Strictly correlated electrons in Ca⁻ 1s² (2s,2p)⁸ (3s,3p)⁸ 3d¹ (4s,4p)²

In the continuum and atomic units, Ca⁻ is given a spherical model density ρ by Slater's rules, with ζ rounded to two decimals. Each shell's radial distribution is ∝ r²ⁿ exp(−2ζr): 1s² has n = 1, ζ = 20 − 0.3 = 19.7; (2s,2p)⁸ has n = 2, ζ = (20 − 7·0.35 − 2·0.85)/2 → 7.93; (3s,3p)⁸ has n = 3, ζ = (20 − 7·0.35 − 8·0.85 − 2)/3 → 2.92; 3d¹ has n = 3, ζ = (20 − 18)/3 → 0.67; (4s,4p)² has n = 3.7, ζ = (20 − 0.35 − 9·0.85 − 10)/3.7 → 0.54. Pairs at distance d repel with w = 1/d. V is the least mean repulsion of any plan, a joint distribution of the 21 positions with density ρ.

Bounds on V and on integrals are rounded outwards (lower ones down, upper ones up), and percentages come from the printed numbers unless stated otherwise. The tangent's constant term is rounded down.

Per electron, the shells have
shell | ⟨1/r⟩ | ⟨r⟩ | ⟨r²⟩ | mean 1/d with itself and later shells
1s | 19.7 | 0.0761 | 0.00773 | 12.31, 3.900, 0.9733, 0.2233, 0.1459
2sp | 3.96 | 0.315 | 0.119 | 2.881, 0.9677, 0.2233, 0.1459
3sp | 0.973 | 1.20 | 1.64 | 0.7538, 0.2227, 0.1459
3d | 0.223 | 5.22 | 31.2 | 0.1730, 0.1340
4sp | 0.146 | 7.78 | 67.7 | 0.1162
The Hartree energy is U = ½∬ρρ/d ≈ 2·12.31 + 16·3.900 + 16·0.9733 + 2·0.2233 + 4·0.1459 + 32·2.881 + 64·0.9677 + 8·0.2233 + 16·0.1459 + 32·0.7538 + 8·0.2227 + 16·0.1459 + 0.5·0.1730 + 2·0.1340 + 2·0.1162 ≈ 290.7. The unrounded terms give 290.68603, which is used below.

A first bound uses only ∫r²ρ ≈ 2·0.00773 + 8·0.119 + 8·1.64 + 1·31.2 + 2·67.7 ≈ 181. As Σ_{i<j} d² = 21Σ|r_i|² − |Σr_i|², the mean d² of the 210 pairs is at most (1/10)·181 = 18.1, and since w is falling and convex in d², V is at least 210 times w at that d²: V ≥ 49.

For a closed-form bound, project each position stereographically to a unit vector X in four dimensions, with r = 0.3 on the equator. Then 1/d = cc′/|X − X′| for c² = 0.6/(0.09 + r²). By its tangent in |X − X′|² near 1.45², 1/|X − X′| is at least 0.7064 + 0.328 X·X′. The pair sums are squares of Σc and ΣcX less self-terms, and a mean square is at least the squared mean. With ∫ρc ≥ 25.60, ∫ρc² ≤ 44.65 and |∫ρcX| ≥ 1.16, this gives V ≥ ½[0.7064(25.60² − 44.65) + 0.328(1.16² − 44.65)] ≥ 208.

Upper bounds. The mean number N(r) within r is 1, 2, … at r = 0.0661, 0.117, 0.169, 0.213, 0.253, 0.294, 0.338, 0.391, 0.462, 0.571, 0.724, 0.873, 1.01, 1.14, 1.29, 1.46, 1.72, 2.54, 5.48, 7.82. Cut ρ into 2100 thin shells of equal weight, deal them into 100 equally likely configurations, optimize each one's angles and rotate it at random. Placing electrons at N(r) = t, 1 + t, 2 + t, … for 0 < t < 1 gives V ≤ 230.664, the zigzag t, 2 − t, 2 + t, 4 − t, 4 + t, … gives 229.799, and annealing the deal gives 229.722 (17 s).

Lower bounds. Suppose w ≥ g = u(r) + u(r′) + Σ_{l≤L} K_l(r, r′) P_l(cos θ) at all radii and mutual angles θ, where each kernel K_l is positive semidefinite. Summed over all pairs and self-pairs, its term is a sum of squared multipole moments, which average at least those of ρ (zero for l > 0). So V ≥ 20∫ρu + ½∬ρρK₀ − ½Σ∫ρK_l(r, r). A semidefinite program finds g in 22 radial splines, and interval arithmetic checks it everywhere, lowering it slightly where needed. Gaps to the best plan are relative to U − V ≈ 61.0:
L | unknowns | V ≥ | gap | time | g at r = r′ = 0.64
0 | 253 | 184.516 | 74% | 9 s | 0.781
1 | 506 | 223.326 | 10% | 19 s | 1.095 + 0.433 cos θ
2 | 759 | 228.388 | 2.2% | 22 s | 1.186 + 0.568 cos θ + 0.163 P₂
3 | 1012 | 229.432 | 0.48% | 21 s | 1.230 + 0.646 cos θ + 0.250 P₂ + 0.058 P₃
4 | 1265 | 229.439 | 0.46% | 25 s | 1.228 + 0.643 cos θ + 0.249 P₂ + 0.059 P₃ + 0.002 P₄

So 229.439 ≤ V ≤ 229.722, and rounding outwards, −61.248 ≤ V − U ≤ −60.964. What follows is uncertified. In the best plan, multipole fluctuations account for 3% of the unrounded gap (l = 1), 7% (l = 2) and 9% (l = 3). The rest is any other l, w − g on the plan's pairs, and discretization. The point-charge-plus-continuum model of V − U, −1.451∫ρ^(4/3) + 0.005317∫|∇ρ|²/ρ^(4/3) ≈ −64.36 + 3.47 = −60.89, is too shallow, missing that bracket by 0.12% of U − V.

The bound's derivative approximates the Kantorovich potential v = δV/δρ; a trap −v would balance the repulsion. The last three columns are averages over the best plan, for an electron at r and for the count within r:
r | N(r) | ρ | v − v(11) | r² × outward force | distance to nearest neighbour | count's variance
0.028 | 0.20 | 1628 | 52.2 | 0.04 | 0.13 | 0.2
0.048 | 0.60 | 763 | 50.8 | 0.18 | 0.13 | 0.2
0.16 | 2.81 | 63 | 40.6 | 2.12 | 0.17 | 0.2
0.25 | 4.91 | 32 | 34.1 | 3.84 | 0.24 | 0.2
0.35 | 7.24 | 13 | 28.8 | 5.67 | 0.30 | 0.4
0.5 | 9.41 | 3.1 | 23.2 | 7.70 | 0.42 | 0.4
0.82 | 11.63 | 0.81 | 16.2 | 10.49 | 0.67 | 0.5
1.1 | 13.69 | 0.49 | 12.6 | 12.24 | 0.93 | 0.3
1.5 | 16.17 | 0.16 | 9.47 | 14.04 | 1.2 | 0.6
3.3 | 18.20 | 0.0018 | 3.83 | 17.00 | 2.8 | 0.2
9.1 | 20.40 | 0.00025 | 0.363 | 18.99 | 8.0 | 0.2
11 | 20.75 | 8.3×10⁻⁵ | 0 | 19.32 | 10 | 0.2

How closely the rounded series for g follow w at r = r′ = 0.64:
θ | w | L = 1 | L = 2 | L = 4
15° | 5.985 | 1.513 | 1.881 | 2.122
30° | 3.019 | 1.470 | 1.780 | 1.960
45° | 2.042 | 1.401 | 1.628 | 1.734
60° | 1.563 | 1.312 | 1.450 | 1.492
75° | 1.283 | 1.207 | 1.268 | 1.275
90° | 1.105 | 1.095 | 1.105 | 1.104
105° | 0.985 | 0.983 | 0.974 | 0.983
120° | 0.902 | 0.879 | 0.882 | 0.901
150° | 0.809 | 0.720 | 0.796 | 0.808
180° | 0.781 | 0.662 | 0.781 | 0.777

Each program's dual is a relaxed pair distribution. In any plan 21 + 2⟨Σ_{i<j} P_l(cos θ)⟩ is a mean square, but these distributions need to keep it nonnegative only for l ≤ L:
l | L = 1 | L = 2 | L = 4 | plan
1 | 0.3 | 0.3 | 0.1 | 0.1
2 | −164 | 1.2 | 1.7 | 2.8
3 | 46 | −128 | 8 | 6
4 | 151 | 145 | 19 | 17
5 | −8 | −9 | 43 | 27
6 | −66 | 101 | 36 | 22